Frustrating spins 1 and 3/2 on an 8-site fragment of the face-centred cubic lattice

Sites 1, 3, 5, 6, 8 have spin s = 3/2; sites 2, 4, 7 have spin s = 1. H = Σ J Sᵢ·Sⱼ over 17 bonds:
J = 2 on 1–4, 2–3, 2–6, 3–4, 4–5, 4–6, 4–8, 5–7, 7–8
J = −1 on 3–5, 3–6, 5–8, 6–8
J = x on 1–3, 1–5, 2–4, 4–7
As x rises from 0, bound the first point x* at which the ground state's total spin changes.

Bounds are rounded outwards (lower ones down, upper ones up), and the intercepts and slopes of the states' lines are rounded up. Percentages come from the printed bounds.

Write H = A + xB. For x ≤ 0, Lieb–Mattis applies to the sublattices {1,3,5,6,8} and {2,4,7}, of spins 5×3/2 = 15/2 and 3×1 = 3, so S = 9/2. Let E be the lowest energy with S = 9/2, and F that of the other 10 sectors. Certified diagonalization (0.6 s) gives, at x = 0:
S | multiplets | energy ≥ | slope ⟨B⟩ ≤
1/2 | 388 | −29.367 | −2.552
3/2 | 664 | −35.136 | −3.273
5/2 | 766 | −36.966 | −0.779
7/2 | 702 | −38.951 | 2.368
9/2 | 535 | −41.019 | 6.143
11/2 | 343 | −35.821 | 5.674
13/2 | 184 | −29.794 | 5.022
15/2 | 81 | −22.528 | 4.398
The 3 sectors left out have energy ≥ −14.447.

Split B into solvable pieces, with S(…) summing spins:
  S₁·S(3,5) ≥ −(3/2)×(3 + 1) = −6
  S₄·S(2,7) ≥ −1×(2 + 1) = −3
So B ≥ −6 − 3 = −9. By Weyl, F ≥ −38.951 − 9x while E's state at x = 0 gives E ≤ −41.018 + 6.143x, so x* ≥ 2.067/15.143 ≥ 0.136.

E and F are concave, so they lie above their chords and below their states' lines ⟨A⟩ + x⟨B⟩. The spin holds while one of E's lines is under F's chords, and has changed once one of F's lines is under E's chords. A coarse scan first finds the spin changed at x = 1, so start there.
x = 1: E ≥ −35.268 with line −40.041 + 4.775x, and F ≥ −38.649 (S = 3/2) with line −34.971 − 3.677x.
  −41.018 + 6.143x minus F's chord is −2.067 at 0 and 3.774 at 1, so x* ≥ 1×2.067/5.841 ≥ 0.35.
  S = 7/2's line from x = 0, −38.95 + 2.368x, minus E's chord is 2.069 at 0 and −1.314 at 1, so x* ≤ 1×2.069/3.383 ≤ 0.62.
x = 0.5: E ≥ −38.003 with line −40.939 + 5.874x, and F ≥ −37.923 (S = 7/2) with line −38.802 + 1.761x.
  [0, 0.5] is safe: at worst, at 0.5, −38.002 < −37.923.
  −40.939 + 5.874x minus F's chord is −0.079 at 0.5 and 3.584 at 1, so x* ≥ 0.5 + 0.5×0.079/3.663 ≥ 0.510.
  −38.802 + 1.761x minus E's chord is 0.0815 at 0.5 and −1.773 at 1, so x* ≤ 0.5 + 0.5×0.0815/1.8545 ≤ 0.522.
x = 0.53: E ≥ −37.8267 with line −40.9243 + 5.8449x, and F ≥ −37.8707 (S = 7/2) with line −38.7841 + 1.7236x.
  −40.9243 + 5.8449x minus F's chord is −0.07885 at 0.5 and 0.044197 at 0.53, so x* ≥ 0.5 + 0.03×0.07885/0.123047 ≥ 0.5192.
  −38.7841 + 1.7236x minus E's chord is 0.0807 at 0.5 and −0.043892 at 0.53, so x* ≤ 0.5 + 0.03×0.0807/0.124592 ≤ 0.5195.

So 0.5192 ≤ x* ≤ 0.5195. The width is 0.058% of the lower end, and Weyl's bound reached 26% of that end. To first order in x, S = 7/2 would cross at (−38.951 + 41.019)/(6.143 − 2.368) ≈ 0.548. Classical spins start to cant near 0.495. Further diagonalization finds a ground state with S = 7/2 at x = 0.521; S = 3/2 at x = 1, 1.5, 2 and 3; S = 7/2 at x = 5 and 10.